Antiferromagnetic spin-1 bosons on the plaquette square lattice at filling 1

Each site of the infinite plaquette square lattice (disjoint 2×2 plaquettes, joined by link bonds) holds any number of spin-1 bosons, with Cartesian components a, b, c, total number n and total spin S. A site has 2 plaquette bonds and 2 link bonds.
H = −Σ_plaquette K_ij − ¼ Σ_link K_ij + Σ u_i, with K_ij = a_i†a_j + b_i†b_j + c_i†c_j + h.c. and u = n(n − 1) + 0.2(S² − 2n).
Bound e, the lowest energy per site at mean density ⟨n⟩ = 1.

Bounds and percentage ranges are rounded outwards (lower ends down, upper ends up). Gaps and other percentages come from the printed numbers.

Anderson's bound writes H as a sum of overlapping cluster Hamiltonians h, each at least its lowest level. A chemical potential handles the density: replacing u by v = u + n shifts e by 1. Each h conserves N = Σ n, so small N can be diagonalized (levels at or near the minimum are rounded down, to certified floors). For the tail of large N, h is bounded by a sum of one-site floors, since ±K_ij ≤ n_i + n_j, and S² ≥ 0 gives u ≥ −1.4n + n².
A plaquette bond has h = −K₁₂ + 0.4(v₁ + v₂). For N = 0…4 the lowest levels are 0, −0.6, −0.9744, −0.848, −0.483. For whole n the floor is 0.4n² − 1.16n ≥ 0.7n − 2.12 on each end, so h ≥ 0.7N − 4.24, which is at least −0.74 from N = 5 on.
A link bond has 1/4 times the h of a plaquette bond.
So e ≥ −1 − 0.9744 − 0.2436 ≥ −2.218.

Trial states bound e from above. The best Gutzwiller product of one-site states that was found has probabilities P(0), P(1), … ≈ 0.280, 0.478, 0.205, 0.034, 0.003, <0.001, … with a condensate amplitude of 0.97. From its unrounded amplitudes, on-site energy 0.609 and hopping −2.347 give e ≤ −1.738. Products of clusters of 2 sites, holding 1/2 of the plaquette bonds, give −1.756.

In the table, a cluster's bonds first have equal weights within a class, each with its share of its ends. Then each u, n and bond gets its own weight. The chemical potential is optimized for every entry. Sectors up to the listed N are certified one by one, on symmetric states, which hold the lowest level by Perron–Frobenius. Gaps from the reweighted bounds to −1.756 are relative to T = 2.34, the size of the hopping energy in the cluster product.
clusters | sites | N ≤ | states in the largest sector | e ≥ (equal) | e ≥ (reweighted) | gap | seconds
bonds | 2, 2 | 11 | 2184 | −2.218 | −2.218 | 20% | 0.5
pairs of adjacent bonds of one class | 3, 3 | 8 | 6582 | −2.011 | −2.008 | 11% | 1
4-rings | 4, 4, 4 | 10 | 88368 | −1.977 | −1.967 | 9.0% | 31

Once averaged over the lattice's symmetries, a state has the same ⟨n⟩, ⟨u⟩ and ⟨K⟩ throughout each class, and reweighting exploits that. The optimum of the equally weighted 4-rings has these uncertified averages:
part | averages | its best share of the class's u or K
α: 4 sites of degree 2 | ⟨n⟩ = 1.00, ⟨u⟩ = 0.446 | 0.70
4 plaquette bonds α–α | ⟨K⟩ = 1.93 | 0.87
β: 4 sites of degree 2 | ⟨n⟩ = 1.00, ⟨u⟩ = 0.403 | 0.20
2 plaquette bonds β–β | ⟨K⟩ = 1.97 | 0.13
2 link bonds β–β | ⟨K⟩ = 1.73 | 0.51
γ: 4 sites of degree 2 | ⟨n⟩ = 1.00, ⟨u⟩ = 0.446 | 0.10
4 link bonds γ–γ | ⟨K⟩ = 1.93 | 0.49
After reweighting, ⟨u⟩ = 0.446 on sites, ⟨K⟩ = 1.93 on plaquette bonds and ⟨K⟩ = 1.93 on link bonds. Leaving the weights of n, of u or of the bonds unoptimized gives −1.967, −1.970 or −1.975. With all weights free, also making equivalent sites agree on every P(n) up to n = 4 adds nothing visible. Thus −1.967 ≤ e ≤ −1.756, and the Gutzwiller bound is too high by 0.76% to 9.8% of T.

With the hopping scaled by s, using reweighted pairs of adjacent bonds of one class:
s | e ≥ | Gutzwiller e ≤
1/4 | −0.284 | −0.137
1/2 | −0.820 | −0.610
3/4 | −1.406 | −1.160
5/4 | −2.618 | −2.330
3/2 | −3.233 | −2.931
2 | −4.469 | −4.147
As e is concave in s, the true hopping energy at s = 1 is at least (−4.469 + 1.756)/1 = −2.713 and at most (−1.756 + 0.284)/0.75 < −1.962.